Using the spin of an open shell in a 2-RDM bound: 6 electrons in 6 orbitals of BAs at 1.95 Å

BAs, with its nuclei 1.95 Å apart along z. We keep 6 electrons in 6 localized ROHF/def2-SVP orbitals of the triplet, and freeze the other 32. Filled in the mean field: 1 = s(As), 2 = πx(B–As). Half filled: 3 = πy(B–As), 4 = sp(B). Empty: 5 = σ*(B–As), 6 = πx*(B–As).

H = Σ h_pq E_pq + ½ Σ (pq|rs)(E_pq E_rs − δ_qr E_ps), where E_pq = a_p†a_q + b_p†b_q, and a and b annihilate up and down electrons. Our bounds are for this finite model, defined by these rounded integrals, with h_pq = h_qp, (pq|rs) = (qp|rs) = (rs|pq) and all others zero. All energies are in millihartree.
h11 = −2217, h22 = −1824, h33 = −1835, h44 = −1627, h55 = −1545, h66 = −1590, h14 = 12, h15 = 106, h26 = 83, h45 = −129
(11|11) = 462, (11|22) = 331, (11|33) = 337, (11|44) = 213, (11|55) = 333, (11|66) = 268, (22|22) = 338, (22|33) = 309, (22|44) = 267, (22|55) = 334, (22|66) = 313, (33|33) = 344, (33|44) = 264, (33|55) = 335, (33|66) = 290, (44|44) = 485, (44|55) = 333, (44|66) = 376, (55|55) = 411, (55|66) = 353, (66|66) = 390
(12|12) = 49, (13|13) = 52, (14|14) = 19, (15|15) = 41, (16|16) = 30, (23|23) = 16, (24|24) = 10, (25|25) = 18, (26|26) = 80, (34|34) = 9, (35|35) = 18, (36|36) = 8, (45|45) = 35, (46|46) = 36, (56|56) = 25
(11|14) = 39, (11|15) = 9, (11|26) = −81, (11|45) = 51, (22|14) = −3, (22|15) = −34, (22|26) = −20, (22|45) = 18, (33|14) = −2, (33|15) = −34, (33|26) = −17, (33|45) = 20, (44|14) = −45, (44|15) = −26, (44|26) = 85, (44|45) = −65, (55|14) = −12, (55|15) = −38, (55|26) = 17, (55|45) = 2, (66|14) = −24, (66|15) = −31, (66|26) = 60, (66|45) = −21
(12|16) = −36, (12|24) = −1, (12|25) = −14, (12|46) = −3, (12|56) = 9, (13|34) = −1, (13|35) = −15, (14|15) = 20, (14|26) = −25, (14|45) = 15, (15|26) = −7, (15|45) = 2, (16|24) = −4, (16|25) = 6, (16|46) = −6, (16|56) = −10, (23|36) = −4, (24|25) = 6, (24|46) = 14, (24|56) = −1, (25|46) = 2, (25|56) = 1, (26|45) = −34, (34|35) = 6, (46|56) = 10

How cheaply can we narrow the window on the energy E of the lowest triplet, and how much comes from its spin alone? The variational 2-RDM (two-electron reduced density matrix) lower bound, or bootstrap, is a semidefinite program. Its unknowns are the one- and two-body moments (expectation values), and it minimizes ⟨H⟩ under conditions that the true state meets. The moments that it finds, the minimizer, need not be those of any state. They can be taken real, and averaged over spin rotations and the changes of orbitals' signs that leave H unchanged. For an open shell, averaging over rotations makes the program smaller but the bound weaker. We start with the sum rules ⟨N⟩ = 6, ⟨E_pq N⟩ = 6⟨E_pq⟩ and ⟨S²⟩ = 2, and with ⟨O†O⟩ ≥ 0 for every O that removes two electrons (the P condition), adds two (Q) or moves one (G). Our plan from the start is to take the state with Sz = S in place of the average over rotations. In the first step we compare that with some cheap conditions, and then we set a target for the gap. At each later step we try further conditions, going on to larger ones, up to a limit, if none gains much. We shortlist them by their results, and from that list keep the cheapest that meets the target, or else the cheapest that gains at least two thirds as much as the best.

For orbital 1, say, α1 = a1†a1, β1 = b1†b1, α1′ = 1 − α1, n1 = E11, m1 = 2 − n1, q1 = n1 − 1, S1 is its spin, and z1, s1 and d1 project on zero, single and double occupation. A configuration lists the number of electrons in each orbital. The upper bound comes from a trial state, here the lowest triplet eigenvector, at −7133.032. Its main configurations, with their weights rounded down, are 221100 93.2%, 201102 3.0%, 211101 2.6%, 211011 0.45%, 111201 0.14%, 121110 0.09%. Numbers are computed in floating point unless they are called proved. Proved bounds are rounded outwards. Unproved energies and gains can be off by 1 in their last digit, as we round them so that they add up. Working uses the printed numbers, an expectation value given without working uses the unrounded moments, and a 0 may be a small number rounded.

Step 1. P, Q and G give −7141.614, which leaves a gap of 8.582. We show a few of the moments, rounded, in units of 10⁻⁴. We mostly pick ones that differ a lot from the trial state's, or that a test below depends on.
moment | meaning | trial state | minimizer
m2 | holes in πx(B–As) | 954 | 1544
s3 | πy(B–As) singly occupied | 10000 | 9767
z2 | πx(B–As) empty | 313 | 397
m2n6 | holes in πx(B–As) times electrons in πx*(B–As) | 1570 | 2127
q4n6 | excess electrons in sp(B) times electrons in πx*(B–As) | −38 | −364
S2·S3 | spin correlation of πx(B–As) and πy(B–As) | 50 | 243
E62² | a pair from πx(B–As) to πx*(B–As) | −3392 | −3803
Against the trial state, the minimizer changes the terms of H that move no electrons by +8.43. Among the others, it saves most on moving a pair from πx(B–As) to πx*(B–As) (−3.29), then two electrons from πx(B–As) and sp(B) to σ*(B–As) and πx*(B–As) (−2.19), then a pair from s(As) to σ*(B–As) (−2.11).

In this step we search separately for inequalities that involve the total spin, and reserve up to two numbered tests for them, even if other kinds of test promise more. To find the other numbered tests, we scan thousands of simple inequalities at the minimizer, and pick a few that it breaks, favouring short ones with a large estimated gain.

(1) While πy(B–As) holds one electron, the other orbitals have spin ½ or 3/2, to make 1 in all. Then S3·S = ½(S² + S3² − (S − S3)²) is 1 or −½. So S3·S ≤ s3.
⟨S3·S⟩ = ⟨¾ s3 + S1·S3 + S2·S3 + S3·S4 + S3·S5 + S3·S6⟩ = ¾(9767) + (−11) + 243 + 2333 + (−26) + 68 ≈ 9932
⟨s3 − S3·S⟩ = 9767 − 9932 = −165, which is impossible. The trial state gives 49. Mixing in 165/214 ≈ 77% of the trial state would repair it, so alone it can close at most that much of the gap.

(2) X = m2 − n6, or 2 less the electrons in πx(B–As) and πx*(B–As), takes integer values, so X² ≥ X.
⟨X⟩ = ⟨m2 − n6⟩ = 1544 − 1126 = 418
⟨X²⟩ = ⟨m2 + n6 + 2 z2 + 2 d6 − 2 m2n6⟩ = 1544 + 1126 + 2(397) + 2(436) − 2(2127) = 82
⟨½X(X − 1)⟩ = ½(82) − ½(418) = −168, which is impossible. The trial state gives 18.6.

(3) An odd number of electrons in σ*(B–As) and πx*(B–As) leaves a net spin. With Y = 2 q4 + n5 + n6 − 1 and T = S5 − S6, Y + 2Tz is odd, so its square is at least 1, and averaging over rotations gives 3Y² + 4T² ≥ 3.
⟨Y²⟩ = ⟨5 − 4 q4 − n5 − n6 − 4 s4 + 2 d5 + 2 d6 + 4 q4n5 + 4 q4n6 + 2 n5n6⟩ = 50000 − 4(157) − 151 − 1126 − 4(9778) + 2(58) + 2(436) + 4(−62) + 4(−364) + 2(116) = 8499
⟨T²⟩ = ⟨¾ s5 + ¾ s6 − 2 S5·S6⟩ = ¾(36) + ¾(254) − 2(−1) = 219.5
⟨3Y² + 4T² − 3⟩ = 3(8499) + 4(219.5) − 30000 = −3625, which is impossible. The trial state gives 604.

Erdahl's T1 condition is ⟨O†O + OO†⟩ ≥ 0 for any sum O of products of three annihilators. The three-body terms cancel. T2 is like T1, but for products of a creator followed by two annihilators. Three sets in braces give the orbitals for each of O's three factors. Doublet or quartet limits O to that spin. We can ask that a few orbitals have a positive reduced density matrix, with only the electron numbers and spins that the other orbitals can complete. Its higher moments are new unknowns, shared with any other condition on those orbitals.
A condition's cost is its number of Lagrange multipliers: one for an equation or inequality, and r(r + 1)/2 for each spin block with r rows, which makes 2034 for P, Q and G. Its least eigenvalue is that of its matrix at the current minimizer, in the moments' units, with a row for each distinct product of operators. Its gain is the rise in the bound when we add it and solve again. A density matrix has a row for each allowed state. Higher moments are chosen to make the least eigenvalue as large as possible, even where kept conditions share them.
Instead of averaging over rotations, we can take the member |ψ⟩ of the multiplet with Sz = S. Its up and down moments are then separate unknowns, the sum rules say that N↑ − 4, N↓ − 2 and S₊ = Σ a_p†b_p annihilate it, and each block has one change in Sz instead of one spin.
To search for good orbitals for a type of condition, we estimate the gains of many choices, solve with up to three of the most promising, and list the best. Other candidates may just take the orbitals of a numbered test. In all we solve with 18 conditions, and list 11.
condition | cost | least eigenvalue | gain
(1) alone | 1 | – | 0.365
(2) alone | 1 | – | 0.518
(1) for every choice of orbitals | 6 | – | 0.365
(2) for every choice of orbitals | 15 | – | 0.518
(3) for every choice of orbitals | 60 | – | 0.417
quartet T2 on {1,2,5,6}†{1,5}{4,5} | 78 | −28 | 0.519
density matrix of {4,5,6} | 103 | −12 | 1.295
density matrix of {2,4,6} | 103 | −14 | 1.626
T1 on {2,4,6}{2,4,6}{1,3,4,5} | 616 | −186 | 2.803
T2 on {2,5,6}†{4,6}{3,4,5} | 681 | −179 | 1.058
P, Q and G for Sz = S | 5772 | – | 7.161
Taking Sz = S gains most in this table, but we put a low cap on the others' cost. Adding all of T1 instead would gain 5.870 at a cost of 2695. As planned, we take Sz = S from now on, and the gap falls to 1.421. We set a target of 0.1.

Step 2.
moment | meaning | trial state | minimizer
m2 | holes in πx(B–As) | 954 | 1008
m2q3 | holes in πx(B–As) times excess electrons in πy(B–As) | 0 | 12
α2 − β2 | spin density of πx(B–As) | 53 | 82
α4 − β4 | spin density of sp(B) | 9651 | 9604
E51² | a pair from s(As) to σ*(B–As) | −505 | −680

Spin-resolved P, Q and G count only the part of O|ψ⟩ whose spin equals its Sz = M ≥ 0. With O′ = [S₊, O] and O″ = [S₊, O′], its squared norm is ⟨O†O⟩ − ⟨O′†O′⟩/(2M + 2) + ⟨O″†O″⟩/(2(2M + 2)(2M + 3)).
(4) O = 20 a4a5 − a1a4 leads to M = 0, and has O′ = −a4b1 − b4a1 + 20 a5b4 + 20 b5a4 and O″ = 2 b4b1 − 40 b5b4.
⟨O†O⟩ = ⟨α4 − α1′α4 + 400 α4α5 + 40 a5†a1α4⟩ = 9789 − 12 + 400(15) + 40(−22) = 14897
⟨O′†O′⟩ = ⟨α4 + β4 − β1′α4 − α1′β4 − 2 a1†b4†b1a4 + 400 β4α5 + 400 α4β5 − 800 a4†b5†b4a5 + 40 a5†a1β4 − 40 a5†b4†b1a4 − 40 a4†b5†b4a1 + 40 b5†b1α4⟩ = 9789 + 185 − 28 − 5 − 2(1) + 400(29) + 400(17) − 800(4) + 40(−2) − 40(−291) − 40(−27) + 40(5) = 37979
⟨O″†O″⟩ = ⟨4 β4 − 4 β1′β4 + 1600 β4β5 + 160 b5†b1β4⟩ = 4(185) − 4(37) + 1600(1) + 160(6) = 3152
So the part with that spin has a squared norm proportional to 12⟨O†O⟩ − 6⟨O′†O′⟩ + ⟨O″†O″⟩ = 12(14897) − 6(37979) + 3152 = −45958, which is impossible. The trial state gives 48323. So alone it can close at most 45958/94281 ≈ 49% of the gap.

(5) X = α3 + β3 − β2′ takes integer values, so X(X − 1) ≥ 0.
⟨½X(X − 1)⟩ = ⟨β2′ − β2′α3 − β2′β3 + α3β3⟩ = 545 − 524 − 36 + 6 = −9, which is impossible. The trial state gives 0.

T2′ extends T2 by letting each of its two squares add its own single annihilators, on any of the same orbitals, to O. Braces limit O to some orbitals.
We solve with 15 conditions, and list 11.
condition | cost | least eigenvalue | gain
(5) alone | 1 | – | 0.031
(4) alone | 1 | – | 0.034
density matrix of {2,3} | 26 | – | 0.032
T2 on {3,4} | 116 | −3.7 | 0.012
T2 on {1}†{4,5}{1,4,5} | 144 | −2.5 | 0.025
density matrix of {1,4,5} | 205 | – | 0.335
T2′ on {3,4} | 216 | −3.7 | 0.012
density matrices of {1,3,5}, {1,4,5} and {1,5,6} | 615 | – | 0.495
spin-resolved P | 906 | −11 | 0.070
spin-resolved Q | 906 | −6.5 | 0.061
spin-resolved G | 3960 | −13 | 0.261
We keep the density matrix of {1,4,5}, and the gap falls to 1.086.

Step 3.
moment | meaning | trial state | minimizer
n5 | electrons in σ*(B–As) | 92 | 115
q3q4 | excess electrons in πy(B–As) times excess electrons in sp(B) | 0 | 7
α3 − β3 | spin density of πy(B–As) | 9951 | 9935
α4 − β4 | spin density of sp(B) | 9651 | 9628
E51 | an electron from s(As) to σ*(B–As) | 0 | 1

(6) O = 20 b1†b4† − b4†b5† leads to M = 0, and has O′ = 20 b1†a4† + 20 a1†b4† − b4†a5† − a4†b5† and O″ = 40 a1†a4† − 2 a4†a5†.
⟨O†O⟩ = ⟨1 + 400 β1′ − β4 − β5 − 400 β1′β4 + β4β5 − 40 b5†b1 + 40 b5†b1β4⟩ = 16621
⟨O′†O′⟩ = ⟨2 + 400 α1′ + 400 β1′ − α4 − β4 − α5 − β5 − 400 β1′α4 − 400 α1′β4 − 800 a1†b4†b1a4 + β4α5 + α4β5 − 2 a4†b5†b4a5 − 40 a5†a1 − 40 b5†b1 + 40 a5†a1β4 − 40 a5†b4†b1a4 − 40 a4†b5†b4a1 + 40 b5†b1α4⟩ = 39903
⟨O″†O″⟩ = ⟨4 + 1600 α1′ − 4 α4 − 4 α5 − 1600 α1′α4 + 4 α4α5 − 160 a5†a1 + 160 a5†a1α4⟩ = 6290
So the part with that spin has a squared norm proportional to 12⟨O†O⟩ − 6⟨O′†O′⟩ + ⟨O″†O″⟩ = 12(16621) − 6(39903) + 6290 = −33676, which is impossible. The trial state gives 50692. So alone it can close at most 33676/84368 ≈ 40% of the gap.

(7) This tests a diagonal element of T2 on πy(B–As) and sp(B), with u = a4†a3b3, writing (u,v) for ⟨u†v + vu†⟩.
(u,u) = ⟨α3β3α4′ + α3′β3′α4⟩ = ⟨α4 + α3β3 − α3α4 − β3α4⟩ = 9796 + 7 − 9772 − 35 = −4, which is impossible. The trial state gives 0.

We solve with 27 conditions, and list 12. From a long list like this one we also drop some at random, but never the best of all.
condition | cost | least eigenvalue | gain
(7) alone | 1 | – | 0.012
(6) alone | 1 | – | 0.023
(7) for every choice of orbitals | 30 | – | 0.015
density matrices of {1,3,5}, {1,4,5} and {1,5,6} | 615 | – | 0.160
density matrices of {1,3,4}, {1,3,5} and {1,5,6} | 615 | – | 0.214
T1 on {2,4,5,6} | 620 | −15 | 0.186
density matrices of {1,3,4}, {1,3,5}, {1,5,6} and {3,4,5} | 820 | – | 0.225
spin-resolved Q | 906 | −9.2 | 0.088
spin-resolved P | 906 | −10 | 0.070
T2 on {1,2,5,6}†{1}{4,5,6} | 1488 | −12 | 0.063
T1 on {1,2,4,5,6} | 2660 | −21 | 0.777
spin-resolved G | 3960 | −12 | 0.233
The last addition has raised the gain of spin-resolved Q from 0.061 to 0.088. We keep T1 on {1,2,4,5,6}, and the gap falls to 0.309.

Step 4.
moment | meaning | trial state | minimizer
q3 | excess electrons in πy(B–As) | 0 | 9
s3 | πy(B–As) singly occupied | 10000 | 9990
α2 − β2 | spin density of πx(B–As) | 53 | 73
α3 − β3 | spin density of πy(B–As) | 9951 | 9935
E62 | an electron from πx(B–As) to πx*(B–As) | 1036 | 1041
Against the trial state, the minimizer changes the terms of H that move no electrons by +0.92. Among the others, it saves most on moving an electron from πx(B–As) to πx*(B–As) (−0.31), then a pair from s(As) to σ*(B–As) (−0.19), then an electron from sp(B) to σ*(B–As) (−0.16).

We solve with 13 conditions, and list 11.
condition | cost | least eigenvalue | gain
T2 on {1,3} | 116 | −0.17 | 0.000
density matrix of {1,3,5} | 205 | – | 0.009
density matrices of {1,2,3}, {1,3,4}, {1,3,5} and {1,3,6} | 820 | – | 0.012
spin-resolved P | 906 | −0.19 | 0.001
spin-resolved Q | 906 | −0.78 | 0.010
spin-resolved G | 3960 | −1.7 | 0.025
all of T1 | 8610 | −2.5 | 0.026
T2′ on {1,3,4,5} | 9912 | −1.8 | 0.007
T2 on {2,4,5,6}†{1,2,4,5,6}{1,2,4,5,6} | 21380 | −3.7 | 0.049
T2 on {1,2,4,5,6}†{1,4,5,6}{1,2,4,5,6} | 31620 | −4.9 | 0.178
T2′ on {1,2,4,5,6}†{1,2,4,5}{1,2,4,5,6} | 35130 | −7.4 | 0.230
The last addition has cut the gain of spin-resolved P from 0.070 to 0.001. We keep T2′ on {1,2,4,5,6}†{1,2,4,5}{1,2,4,5,6}, and the gap falls to 0.079.

That meets the target. All three spin-resolved conditions, in place of our additions, would leave 1.134. Leaving out each addition in turn would lose 0.001, 0.022 and 0.230. So the density matrix of {1,4,5}, the costliest that the target can spare, could now be dropped, which would save 205 and leave a gap of 0.080. For comparison, P, Q and G for Sz = S would leave 0.308 with all of T1 at a cost of 8610, or 0.013 with all of T2′ at a cost of 109632.

For the conditions that we kept, the Lagrange multipliers write H as a constant plus terms with nonnegative expectation values (a sum-of-squares certificate, too long to print). Rounding them and the trial state, checking in exact arithmetic and rounding the result outwards proves −7133.111 ≤ E ≤ −7133.031.
Evaluating the certificate in the trial state shows where the remaining gap is, rounded so as to add up: 0.003 in P, 0.006 in Q, 0.023 in G, 0.001 in the density matrix of {1,4,5}, 0.005 in T1 on {1,2,4,5,6} and 0.041 in T2′ on {1,2,4,5,6}†{1,2,4,5}{1,2,4,5,6}.